Local energies of the spin-(½, 3/2) XX bond-alternating chain with rhombic anisotropy

Each cell n ∈ ℤ has spins aₙ and bₙ of lengths ½ and 3/2 (ħ = 1), and

H = Σₙ [aˣₙbˣₙ + aʸₙbʸₙ + 0.5 (bˣₙaˣₙ₊₁ + bʸₙaʸₙ₊₁) − 0.25 [(bˣₙ)² − (bʸₙ)²]].

Bound the ground-state energy per cell, e, by Barta's inequality with Jastrow functions.

Bounds are rounded outwards (lower ones down, upper ones and ⟨H⟩ up). Gaps come from the printed bounds.

Turning every aₙ by π about z leaves no positive off-diagonal element. The ground state is then nonnegative, so for any ψ > 0, e is an average of the local energy Hψ/ψ per cell over configurations, and at least its minimum. For spins of length s and z component m, put ψ = φ Π √binomial(2s, s + m). A step from m to m ± 1 then contributes s ∓ m in place of a square root. A pattern lists the sites in the order a₁, b₁, a₂, … and repeats. Single and double arrows are m = ±½ and ±3/2.

For φ = 1 the local energy is −0.75 on ↑⇑, −1 on ↑↑, −1.75 on ↑↓, −3 on ↑⇓, −2.375 on ↑↓↑⇓ and −2.25 on ↑⇓↓⇑, and a search of all patterns finds nothing lower than −3.

For φ = Πₙ u^((bᶻₙ)²), lowering aᶻₙ and raising bᶻₙ multiplies φ by u^(2bᶻₙ + 1); lowering bᶻₙ and raising aᶻₙ₊₁, by u^(−2bᶻₙ + 1); lowering bᶻₙ twice, by u^(−4bᶻₙ + 4) (with the values before the move).

pattern | local energy | at u = 5/4
↑⇑ | −0.75u⁻² | −0.4800
↑↑ | −u² | −1.5625
↑↓ | −1.5 − 0.25u² | −1.8906
↑⇓ | −3u⁻² | −1.9200
↑↓↑⇓ | −0.75 − 1.5u⁻² − 0.125u² | −1.9053

Each piece of the local energy depends on at most two consecutive spins, so a configuration is a path through overlapping words, and the lowest is a cycle. The table shows a few, including the lowest from a search of them all, the pattern ↑⇓, so e ≥ −1.92.

For φ = Πₙ u^(2 aᶻₙbᶻₙ) v^((bᶻₙ)²) w^(2 bᶻₙaᶻₙ₊₁), lowering aᶻₙ and raising bᶻₙ multiplies φ by u^(−2bᶻₙ − 1) v^(2bᶻₙ + 1) w^(−2bᶻₙ₋₁ + 2aᶻₙ₊₁); lowering bᶻₙ and raising aᶻₙ₊₁, by u^(−2aᶻₙ + 2bᶻₙ₊₁) v^(−2bᶻₙ + 1) w^(2bᶻₙ − 1); lowering bᶻₙ twice, by u^(−4aᶻₙ) v^(−4bᶻₙ + 4) w^(−4aᶻₙ₊₁).

pattern | local energy | at u = 10/11, v = 19/17, w = 24/25
↑⇑ | −0.75u⁻²v⁻²w⁻² | −0.7883
↑↑ | −0.25(u⁻²v²w⁻² + v²w⁻²) − 0.5u⁻²v² | −1.5046
↑↓ | −w² − 0.5u² − 0.25u²v²w² | −1.5727
↑⇓ | −0.75(u²v⁻²w² + u⁴v⁻²w²) − 1.5u²v⁻²w⁴ | −1.6782
↑↑↓↓ | −0.5(u⁻² + u⁻²v²) − 0.25u⁻²v²w² | −1.7090
↑↓↓↑ | −w⁻² − 0.25(v²w⁻² + u²v²w⁻²) | −1.7040
↑⇓↓⇑ | −1.5u²v⁻²w⁻⁴ − 0.75u²v⁻²w⁻² | −1.7069
↑↑↓↑↑⇓ | −0.5 − 0.25(u⁻²v²w² + v⁻²w² + u²v⁻²w²) − 0.5u²v⁻² − (1/6)u²v²w⁻² | −1.7026

With words of four spins, the search finds no cycle below the pattern ↑↑↓↓, so e ≥ −1.7090.

A matrix-product state of bond dimension 16 gives e ≤ −1.59176. Each row below optimizes one factor for every product of z components of its type and of even degree. Distances count places in the order above. The factors printed above were simplified, so a row of the same type can do better. A gap is the distance to −1.59176 as a fraction of |e| ≈ 1.59176.

products | factors | e ≥ | gap | some lowest patterns | ⟨H⟩ in ψ | time
one site | 1 | −1.896 | 19% | ↑↓, ↓⇑, ↓↑ | −1.486 | 0.01 s
pairs, distance ≤ 1 | 3 | −1.705 | 7.1% | ↑↑↓↓, ↑↓↓↑, ↑⇓↓⇑ | −1.575 | 0.01 s
pairs, distance ≤ 2 | 5 | −1.661 | 4.3% | ↓⇑, ↑↑↓↓, ↑⇓↓⇑ | −1.5888 | 0.03 s
pairs, distance ≤ 3 | 7 | −1.652 | 3.8% | ↓⇑, ↑↑↑↓↓↓, ↑↑↓↓↓↑ | −1.5853 | 0.06 s
pairs, distance ≤ 4 | 9 | −1.648 | 3.5% | ↑⇓, ↓⇑, ↑↑↓↓ | not computed | 0.5 s
degree ≤ 4, distance ≤ 2 | 13 | −1.622 | 1.9% | ↓↑, ↑↑↓↓, ↑↓↓↑ | −1.5899 | 0.2 s
degree ≤ 4, distance ≤ 3 | 25 | −1.606 | 0.89% | ↑↑↑⇓↓↑, ↑⇑↑⇑↓⇓↓⇓, ↑⇑↑↑↓⇓↓↓ | −1.59143 | 1 s

So local energies and that state give −1.606 ≤ e ≤ −1.59176. The lower bound comes from the optimized factors of the row “degree ≤ 4, distance ≤ 3”, by a separate certificate that is not printed. For comparison, locally translation-invariant density matrices on five spins give e ≥ −1.59227 (0.4 s), a gap of 0.00051, which is 28 times narrower than the 0.01424 of local energies. Altogether, with those density matrices, −1.59227 ≤ e ≤ −1.59176.